Cutting a benzenoid C₂₄H₁₄ hydrocarbon of six rings into fragments: lower bounds in the Hubbard model

The molecule is C₂₄H₁₄, with the SMILES c1ccc2cc3c(cc2c1)c1cccc2ccc4cccc3c4c21. Its 24 carbons, numbered in that order, have one π orbital each, and the 29 bonds are 1–2–…–10, 11–12–…–24, 1–10, 4–9, 6–22, 7–11, 11–24, 15–24 and 18–23. The Hamiltonian is H = −t Σ hᵢⱼ + U Σ nᵢ↑nᵢ↓, where hᵢⱼ = Σσ (c†ᵢσ cⱼσ + h.c.) hops along a bond. Here t = 1 and U = 12, so energies are in units of t.

We bound E₀, the lowest energy of this finite lattice model with 24 π electrons, using interacting pieces of at most six atoms.

Bounds are rounded outwards (lower ones down, upper ones up). Gaps and percentages come from the printed numbers.

From above, the best determinant found, which breaks spin symmetry with |n↑ − n↓| up to 0.97, gives −4.783 and a matrix-product state of bond dimension 300 gives E₀ ≤ −6.193, with a hopping energy of −12.1. For a lower bound, put xᵢ = nᵢ − 1 and qᵢ = xᵢ²/2. Since Σxᵢ = 0, the on-site terms equal 12Σqᵢ. If H is cut into pieces, E₀ is at least the sum of their lowest eigenvalues, each taken over all electron numbers N and spins S (Anderson's bound).

Start with the bonds. Each term is shared equally among those of the 29 pieces that contain it. Like pieces share a row.

piece | how many | N, S | energy ≥
−h₁₂ + 6(q₁ + q₂) | 8 | 2, 0 | −0.60556
−h₃₄ + 6q₃ + 4q₄ | 12 | 2, 0 | −0.70157
−h₄₉ + 4(q₄ + q₉) | 9 | 2, 0 | −0.82843

So E₀ ≥ −8×0.60556 − 12×0.70157 − 9×0.82843 = −20.71919. The pieces' ground states disagree: ⟨q₄⟩ is 0.055 in {3, 4} but 0.073 in {4, 9} (the symmetry-averaged trial state has 0.024). Moving a little of a term to the piece where it contributes the higher energy raises the sum.

The next table tunes the shares, then adds a free-electron piece that spans the whole graph (its minimum is −Σ|one-electron levels|), and then lets overlapping pieces trade terms Sᵢ·Sⱼ, xᵢxⱼ and longer hops that cancel in the sum.

pieces | how many | atoms in each | equal | tuned | free piece | trades | gap/hopping energy | seconds
bonds | 29 | 2 | −20.72 | −20.46 | −19.97 | −19.97 | 114% | 3.6
stars (an atom and its neighbours) | 24 | 3–4 | −10.96 | −7.89 | −7.89 | −7.83 | 14% | 6.9
connected triples | 44 | 3 | −12.39 | −9.81 | −9.81 | −9.78 | 30% | 13
hexagons | 6 | 6 | −8.65 | −8.45 | −8.45 | −8.44 | 19% | 17
connected sets of four | 78 | 4 | −11.81 | −7.59 | −7.59 | −7.31 | 9.2% | 110
bonds with all their neighbours | 29 | 4–6 | −10.21 | −7.12 | −7.12 | −6.91 | 5.9% | 91

For the bonds with all their neighbours, the three steps remove 77%, 0% and 5% of the equal shares' gap. The stars end above the hexagons, although the latter have up to six atoms.

Here is a whole certificate on the stars, with the shares from the column “tuned” rounded. Copies are images under the twofold symmetry of H. A piece's slack is its mean in the symmetry-averaged trial state less its bound.

piece | copies | N, S | energy ≥ | slack
−0.5h₁₂ − 0.55h₂₃ − 0.1q₁ + 10.9q₂ + 1.75q₃ | 2 | 2, 0 or 4, 0 | −0.296 | 0.049
−0.45h₁,₁₀ − 0.4h₉,₁₀ + 1.2q₁ − 0.05q₉ + 8.6q₁₀ | 2 | 3, 1/2 | −0.247 | 0.045
−0.6h₃₄ − 0.65h₄₅ − 0.5h₄₉ + 1.65q₃ + 11.8q₄ + 2q₅ − 0.1q₉ | 2 | 3, 1/2 or 5, 1/2 | −0.460 | 0.110
−0.35(h₄₅ + h₅₆) + 0.35q₄ + 7.8q₅ + 0.3q₆ | 2 | 3, 1/2 | −0.195 | 0.047
−0.65h₅₆ − 0.5h₆₇ − 0.55h₆,₂₂ + 2.2q₅ + 11.4q₆ + 0.15q₇ + 0.55q₂₂ | 2 | 4, 1 | −0.457 | 0.113
−0.45h₆,₂₂ − 0.55h₂₁,₂₂ − 0.5h₂₂,₂₃ + 0.15q₆ + 1.65q₂₁ + 10.9q₂₂ + 0.65q₂₃ | 2 | 4, 1 | −0.376 | 0.094
−0.45h₁₁,₁₂ − 0.5h₁₂,₁₃ − 0.05q₁₁ + 9.65q₁₂ + 1.2q₁₃ | 2 | 3, 1/2 | −0.279 | 0.054
−0.5(h₁₁,₂₄ + h₁₅,₂₄ + h₂₃,₂₄) + 0.6q₁₁ + 0.55q₁₅ + 0.65q₂₃ + 10.8q₂₄ | 2 | 4, 1 | −0.394 | 0.109
−0.5h₁₂,₁₃ − 0.55h₁₃,₁₄ + 0.7q₁₂ + 9.65q₁₃ + 1.1q₁₄ | 2 | 3, 1/2 | −0.323 | 0.056
−0.45h₁₃,₁₄ − 0.4h₁₄,₁₅ + 1.15q₁₃ + 9.25q₁₄ − 0.05q₁₅ | 2 | 3, 1/2 | −0.233 | 0.044
−0.6(h₁₄,₁₅ + h₁₅,₁₆) − 0.5h₁₅,₂₄ + 1.65q₁₄ + 11.55q₁₅ + 1.45q₁₆ − 0.1q₂₄ | 2 | 3, 1/2 or 5, 1/2 | −0.451 | 0.109
−0.4h₁₅,₁₆ − 0.5h₁₆,₁₇ − 0.05q₁₅ + 9.1q₁₆ + 1.45q₁₇ | 2 | 3, 1/2 | −0.259 | 0.043

So E₀ ≥ −2×0.296 − 2×0.247 − 2×0.460 − 2×0.195 − 2×0.457 − 2×0.376 − 2×0.279 − 2×0.394 − 2×0.323 − 2×0.233 − 2×0.451 − 2×0.259 = −7.940. The slacks of all copies add up to 1.746, which is this certificate's gap up to rounding, and 13% of that lies in the piece on {5, 6, 7, 22} and its image. The best entry in the table of all the cuts gives −6.91 ≤ E₀ ≤ −6.193.